Anticommuting sets for the Ising model in a tilted field on an infinite chain

Each site has a spin ½ with Pauli matrices X, Y, Z, and a string is a product of these. H is the sum of h over all shifts of the site numbers. Enclose the ground-state energy per site, e₀, for
  (a) h = Z₁Z₂ − 5X₁ − Z₁
  (b) h = −2Z₁Z₂ − 5X₁ − Z₁
  (c) h = −3Z₁Z₂ − 4X₁ − Z₁
  (d) h = −4Z₁Z₂ − 5X₁ − Z₁

Bounds are rounded outwards (lower ones down, upper ones up). Percentages come from the rounded numbers as printed.

(a) Giving each term its own lowest eigenvalue, e₀ ≥ −7. After averaging the state over shifts, a string and its shifts have the same mean. These terms anticommute:
  Z₁Z₂ with X₁, X₂
  X₁ with Z₁
A sum Σ aP of mutually anticommuting strings squares to Σ a², so it is at least −√(Σ a²). Splitting the terms into such groups,
  −5X₁ − Z₁ ≥ −√(25 + 1) = −√26
  Z₁Z₂ ≥ −1
and e₀ ≥ −1 − √26 ≥ −6.0991.

Putting a = ⟨P⟩ gives Σ⟨P⟩² ≤ 1 on any such set. These inequalities can be added with weights, even where the sets overlap. The weighted sets
  1 × {X₁, Z₁}
  1 × {Z₁Z₂, X₁}
add up to ⟨Z₁Z₂⟩² + 2⟨X₁⟩² + ⟨Z₁⟩² ≤ 2. By Cauchy–Schwarz, with each squared coupling divided by its coefficient in that sum,
  ⟨h⟩² ≤ 2·(1 + 25/2 + 1) = 29,
so e₀ ≥ −√29 ≥ −5.3852.

For an upper bound, take the state (unnormalized, with Z = 1 on ↑), repeated every two sites:
  4|↑↑⟩ + 4|↑↓⟩ + 4|↓↑⟩ + 3|↓↓⟩ on sites 1 and 2, with ⟨X₁⟩ = ⟨X₂⟩ = 56/57, ⟨Z₁⟩ = ⟨Z₂⟩ = 7/57, ⟨Z₁Z₂⟩ = −7/57
A term's mean is the product of its parts' means in the blocks. The terms of h and of its shift by 1 give e₀ ≤ [−7/57 − 5·(56/57) − 7/57 + (7/57)·(7/57) − 5·(56/57) − 7/57]/2 ≤ −5.0889.

Hence −5.3852 ≤ e₀ ≤ −5.0889, a gap of 5.8% of the trial energy's depth below the spectrum's mean (at 0). A ring of 12 sites gives −5.119 (uncertified).

(b) Term by term, e₀ ≥ −8. Grouping the terms,
  −5X₁ − 2Z₁Z₂ ≥ −√(25 + 4) = −√29
  −Z₁ ≥ −1
and e₀ ≥ −1 − √29 ≥ −6.3852.

The weighted sets
  1 × {X₁, Z₁}
  2 × {Z₁Z₂, X₁}
add up to 2⟨Z₁Z₂⟩² + 3⟨X₁⟩² + ⟨Z₁⟩² ≤ 3. By Cauchy–Schwarz,
  ⟨h⟩² ≤ 3·(4/2 + 25/3 + 1) = 34,
so e₀ ≥ −√34 ≥ −5.8310.

For an upper bound, take the state, repeated every two sites:
  6|↑↑⟩ + 3|↑↓⟩ + 3|↓↑⟩ + 2|↓↓⟩ on sites 1 and 2, with ⟨X₁⟩ = ⟨X₂⟩ = 24/29, ⟨Z₁⟩ = ⟨Z₂⟩ = 16/29, ⟨Z₁Z₂⟩ = 11/29
The terms of h and of its shift by 1 give e₀ ≤ [−2·(11/29) − 5·(24/29) − 16/29 − 2·(16/29)·(16/29) − 5·(24/29) − 16/29]/2 = −4519/841 ≤ −5.3733.

Hence −5.8310 ≤ e₀ ≤ −5.3733, a gap of 8.5% of the trial energy's depth below the spectrum's mean (at 0). A ring of 12 sites gives −5.442.

(c) Term by term, e₀ ≥ −8. Grouping the terms,
  −4X₁ − 3Z₁Z₂ ≥ −√(16 + 9) = −5
  −Z₁ ≥ −1
and e₀ ≥ −6.

The weighted sets
  1 × {X₁, Z₁}
  3 × {Z₁Z₂, X₁}
add up to 3⟨Z₁Z₂⟩² + 4⟨X₁⟩² + ⟨Z₁⟩² ≤ 4. By Cauchy–Schwarz,
  ⟨h⟩² ≤ 4·(9/3 + 16/4 + 1) = 32,
so e₀ ≥ −4√2 ≥ −5.6569.

For an upper bound, take the state, repeated every two sites:
  7|↑↑⟩ + 2|↑↓⟩ + 2|↓↑⟩ + |↓↓⟩ on sites 1 and 2, with ⟨X₁⟩ = ⟨X₂⟩ = 16/29, ⟨Z₁⟩ = ⟨Z₂⟩ = 24/29, ⟨Z₁Z₂⟩ = 21/29
The terms of h and of its shift by 1 give e₀ ≤ [−3·(21/29) − 4·(16/29) − 24/29 − 3·(24/29)·(24/29) − 4·(16/29) − 24/29]/2 = −8659/1682 ≤ −5.1480.

Hence −5.6569 ≤ e₀ ≤ −5.1480, a gap of 9.9% of the trial energy's depth below the spectrum's mean (at 0). A ring of 12 sites gives −5.182.

(d) Term by term, e₀ ≥ −10. Grouping the terms,
  −5X₁ − 4Z₁Z₂ ≥ −√(25 + 16) = −√41
  −Z₁ ≥ −1
and e₀ ≥ −1 − √41 ≥ −7.4032.

The weighted sets
  1 × {X₁, Z₁}
  4 × {Z₁Z₂, X₁}
add up to 4⟨Z₁Z₂⟩² + 5⟨X₁⟩² + ⟨Z₁⟩² ≤ 5. By Cauchy–Schwarz,
  ⟨h⟩² ≤ 5·(16/4 + 25/5 + 1) = 50,
so e₀ ≥ −5√2 ≥ −7.0711.

For an upper bound, take the state, repeated every two sites:
  7|↑↑⟩ + 2|↑↓⟩ + 2|↓↑⟩ + |↓↓⟩ on sites 1 and 2, with ⟨X₁⟩ = ⟨X₂⟩ = 16/29, ⟨Z₁⟩ = ⟨Z₂⟩ = 24/29, ⟨Z₁Z₂⟩ = 21/29
The terms of h and of its shift by 1 give e₀ ≤ [−4·(21/29) − 5·(16/29) − 24/29 − 4·(24/29)·(24/29) − 5·(16/29) − 24/29]/2 = −5386/841 ≤ −6.4042.

Hence −7.0711 ≤ e₀ ≤ −6.4042, a gap of 10% of the trial energy's depth below the spectrum's mean (at 0). A ring of 12 sites gives −6.450.